Bounds on the charge gap of an acyclic C₁₄H₁₆ non-Kekulé diradical in the Hubbard model

The molecule is C₁₄H₁₆, with the SMILES [CH2]C(=C)C(=C)C(=C)C(=C)C=C([CH2])C=C. Its 14 carbons, numbered in that order, have one π orbital each, and the 13 bonds are 1–2–3, 4–5, 6–7, 8–9, 10–11–12, 13–14, 2–4, 4–6, 6–8, 8–10 and 11–13. The Hamiltonian is H = −t Σ hᵢⱼ + U Σ nᵢ↑nᵢ↓, where hᵢⱼ = Σσ (c†ᵢσ cⱼσ + h.c.) hops along a bond. Here t = 1 and U = 2, so energies are in units of t.

E(N) is the lowest energy of this finite lattice model with N π electrons and any spin. We bound Δ = E(15) + E(13) − 2E(14), the model's ionization energy less its electron affinity.

Bounds are rounded outwards (lower ones down, upper ones up). Differences and percentages come from the printed numbers.

The Hückel levels are ±2.255, ±1.932, ±1.558, ±1, ±0.697, ±0.518 and 0 (twice), so 14 free electrons leave an open shell, with two in the two orbitals at 0. The graph is bipartite, so particle–hole symmetry gives E(15) = E(13) + 2.

energy | N = 13 | N = 14 | N = 15 | second difference
free electrons | −15.920 | −15.920 | −15.920 | 0.000
least interaction energy | 0 | 0 | 2 | 2
best determinant found (upper bounds) | −10.252 | −9.687 | −8.252 | 0.870
matrix-product state (upper bounds) | −11.188 | −10.552 | −9.188 | 0.728

To prove Δ > 0, lower bounds on E(13) and E(15) must add up to more than 2×(−10.552) = −21.104. For each N we minimize ⟨H⟩ over moments for which ⟨A†B⟩ is a positive semidefinite matrix and ⟨A†(Σnᵢ − N)⟩ = 0, averaging over the symmetry (1↔3), and verify the dual solution in interval arithmetic. For N = 13 and 15 every multiplet has a member with total Sᶻ = ½, so that is fixed too. Rung 0 draws A and B from 1, cᵢσ, nᵢ, nᵢ↑nᵢ↓, cᵢ↑cᵢ↓ and the spins Sᵢ, and each later rung adds a family, all together with adjoints, spin-rotated images and i ↔ j.

rung | added | most moments | seconds | E(13) ≥ | E(14) ≥ | E(15) ≥ | Δ ≥ | Δ ≤
0 | – | 1063 | 2.7 | −15.920 | −15.920 | −13.920 | −8.736 | 11.464
1 | nᵢ↓cᵢ↑ on the 14 atoms | 1535 | 3.9 | −11.987 | −11.276 | −9.987 | −0.870 | 2.176
2 | Sᶻᵢcⱼ↑ + S⁻ᵢcⱼ↓ on the 13 bonds | 3149 | 27 | −11.557 | −10.838 | −9.557 | −0.010 | 1.300

No rung decides the sign of Δ, which the trial states put at 0.728. The last brackets on the three energies are 0.369, 0.286 and 0.369 wide, which makes that on Δ 1.310 wide, or 180% of the trial states' |Δ|.

Rung 1 gives these bounds when it is told less about the sector.

rung 1 with | E(13) ≥ | E(14) ≥ | E(15) ≥ | Δ ≥ | Δ ≤
no condition on Sᶻ | −12.029 | −11.276 | −10.029 | −0.954 | 2.176
only ⟨Σnᵢ⟩ = N | −12.029 | −11.276 | −10.029 | −0.954 | 2.176

These are some of the last rung's uncertified moments, with the symmetry-averaged trial states' in brackets.

moment | N = 13 | N = 14 | N = 15
⟨n₁⟩ | 0.918 (1.000) | 1.000 (1.000) | 1.082 (1.000)
⟨n₂⟩ | 0.930 (1.000) | 1.000 (1.000) | 1.070 (1.000)
⟨n₄⟩ | 0.957 (0.998) | 1.000 (1.000) | 1.043 (1.002)
⟨n₅⟩ | 0.931 (0.996) | 1.000 (1.000) | 1.069 (1.004)
⟨n₆⟩ | 0.955 (0.990) | 1.000 (1.000) | 1.045 (1.010)
⟨n₇⟩ | 0.930 (0.967) | 1.000 (1.000) | 1.070 (1.033)
⟨n₈⟩ | 0.924 (0.903) | 1.000 (1.000) | 1.076 (1.097)
Σ⟨nᵢ↑nᵢ↓⟩ | 1.580 (1.818) | 1.958 (2.105) | 2.580 (2.818)

For other values of U rung 2 gives:

U | E(13) | E(14) | E(15) | Δ ≥ | trial Δ | Δ ≤
1 | [−13.405, −13.266] | [−13.071, −12.514] | [−12.405, −12.185] | −0.782 | −0.423 | 0.691
4 | [−9.154, −8.389] | [−7.788, −7.281] | [−5.154, −4.389] | 0.254 | 1.784 | 2.798
8 | [−6.808, −5.761] | [−4.724, −4.189] | [1.192, 2.279] | 2.762 | 4.896 | 5.966
16 | [−5.128, −4.053] | [−2.530, −2.184] | [10.872, 11.946] | 10.112 | 12.261 | 12.953